Three lower bounds compared for a linear rotor in an axial field

(a) A linear rotor has H = L² + V with V = −cos θ + cos³θ, in units of its rotational constant. E₀ is its lowest energy with L_z = 1. Bound E₀ by a solvable potential, by a factorization and by Temple's inequality.
(b) As in (a), with V = −cos θ + 2 cos³θ.

Bounds are rounded outwards (lower ones down, upper ones up), and energy variances are rounded up. Gaps, percentages and ratios of misses come from the rounded numbers as printed.

(a) Writing ψ = f(θ) sin θ e^(iϕ) turns H into −∇² + V on f, where ∇²f = f″ + 3f′ cot θ, with weight sin³θ, and V gains the constant 2. With c = cos θ ∈ [−1, 1] and the constant 2 included, V = c³ − c + 2.

Without V, level n is n(n + 3). Since
  V − 8/5 = c³ − c + 2/5 = (c − 3/5)²(c + 11/10) + (1/10)(c − 1/5)² ≥ 0
min–max gives E₀ ≥ 8/5.

For real W(θ), integrating ‖f′ + Wf‖² by parts gives H = A†A + U, with A = d/dθ + W and U = V + div W − W², where div W = W′ + 3W cot θ. As A†A ≥ 0, E₀ ≥ inf U, and a number lies under U if the difference can be written with no negative term. With W = (bc² + a) sin θ, U = b²c⁶ + (2ab − b²)c⁴ + (6b + 1)c³ + (a² − 2ab)c² + (4a − 2b − 1)c + 2 − a², and inf U is largest near a = 0.163 and b = −0.170. For W = (1/6 − c²/6) sin θ,
  div W = c − c³ and W² = −c⁶/36 + c⁴/12 − c²/12 + 1/36
  U = c⁶/36 − c⁴/12 + c²/12 + 71/36
  U − 71/36 = c⁶/36 − c⁴/12 + c²/12 = (1/36)c²(c² − 3/2)² + c²/48 ≥ 0
so E₀ ≥ 71/36 > 1.9722.

Let E₁ be the next level in this sector. Without V, level n is n(n + 3). Since
  V − 8/5 = c³ − c + 2/5 = (c − 3/5)²(c + 11/10) + (1/10)(c − 1/5)² ≥ 0
min–max gives E₁ ≥ 4 + 8/5 = 28/5. If E₁ ≥ ρ, then (H − E₀)(H − ρ) ≥ 0, so a state of mean energy η < ρ and variance σ² gives Temple's bounds η − σ²/(ρ − η) ≤ E₀ ≤ η.

For f = 1 + c/8, (H − 2)f = c⁴/8 + c³ − c²/8 − c/2. Averaging over the normalized measure, ⟨cⁿ⁺²⟩/⟨cⁿ⟩ = (n + 1)/(n + 5) and odd moments vanish, so ⟨c²⟩ = 1/5, ⟨c⁴⟩ = 3/35, ⟨c⁶⟩ = 1/21 and ⟨c⁸⟩ = 1/33. Then
  ‖f‖² = ⟨c²/64 + c/4 + 1⟩ = 1/320 + 1 = 321/320
  (f, (H − 2)f) = ⟨c⁵/64 + c⁴/4 + 63c³/64 − 3c²/16 − c/2⟩ = 3/140 − 3/80 = −9/560
  ‖(H − 2)f‖² = ⟨c⁸/64 + c⁷/4 + 31c⁶/32 − 3c⁵/8 − 63c⁴/64 + c³/8 + c²/4⟩ = 1/2112 + 31/672 − 27/320 + 1/20 = 113/9240
so η = 2 + (−9/560)/(321/320) = 1486/749 and σ² = (113/9240)/(321/320) − (12/749)² < 0.012. Thus E₀ ≥ 1486/749 − 0.012/(28/5 − 1486/749) > 1.9806.

So 1.9806 ≤ E₀ ≤ 1.9840, a gap of 0.14% of the height above the bottom of the well (2.37). Numerically (uncertified) E₀ ≈ 1.98313. On the same scale the lower bounds 1.6000, 1.9722 and 1.9806 miss it by 16%, 0.46% and 0.11%, and the upper by 0.037%. Here Temple's inequality comes 0.01093/0.00253 ≈ 4.3 times closer than the factorization.

(b) With c = cos θ ∈ [−1, 1] and the constant 2 included, V = 2c³ − c + 2.

Without V, level n is n(n + 3). Since
  V − 1 = 2c³ − c + 1 = (c + 1)[(c − 1)² + c²] ≥ 0
min–max gives E₀ ≥ 1.

With W = (bc² + a) sin θ, U = b²c⁶ + (2ab − b²)c⁴ + (6b + 2)c³ + (a² − 2ab)c² + (4a − 2b − 1)c + 2 − a², and inf U is largest near a = 0.0833 and b = −0.333. For W = (1/12 − c²/3) sin θ,
  div W = c − 2c³ and W² = −c⁶/9 + c⁴/6 − c²/16 + 1/144
  U = c⁶/9 − c⁴/6 + c²/16 + 287/144
  U − 287/144 = c⁶/9 − c⁴/6 + c²/16 = (1/9)c²(c² − 3/4)² ≥ 0
so E₀ ≥ 287/144 > 1.9930.

Without V, level n is n(n + 3). Since
  V − 1 = 2c³ − c + 1 = (c + 1)[(c − 1)² + c²] ≥ 0
min–max gives E₁ ≥ 4 + 1 = 5.

For f = 1, (H − 2)f = 2c³ − c. Averaging over the normalized measure, ⟨cⁿ⁺²⟩/⟨cⁿ⟩ = (n + 1)/(n + 5) and odd moments vanish, so ⟨c²⟩ = 1/5, ⟨c⁴⟩ = 3/35 and ⟨c⁶⟩ = 1/21. Then
  (f, (H − 2)f) = ⟨2c³ − c⟩ = 0
  ‖(H − 2)f‖² = ⟨4c⁶ − 4c⁴ + c²⟩ = 4/21 − 12/35 + 1/5 = 1/21
so η = 2 and σ² = 1/21. Thus E₀ ≥ 2 − (1/21)/(5 − 2) = 125/63 > 1.9841.

So 1.9930 ≤ E₀ ≤ 2.0000, a gap of 0.23% of the height above the bottom of the well (3.00). Numerically (uncertified) E₀ ≈ 1.99656. On the same scale the lower bounds 1.0000, 1.9930 and 1.9841 miss it by 33%, 0.12% and 0.42%, and the upper by 0.11%. Here the factorization comes 0.01246/0.00356 = 3.5 times closer than Temple's inequality.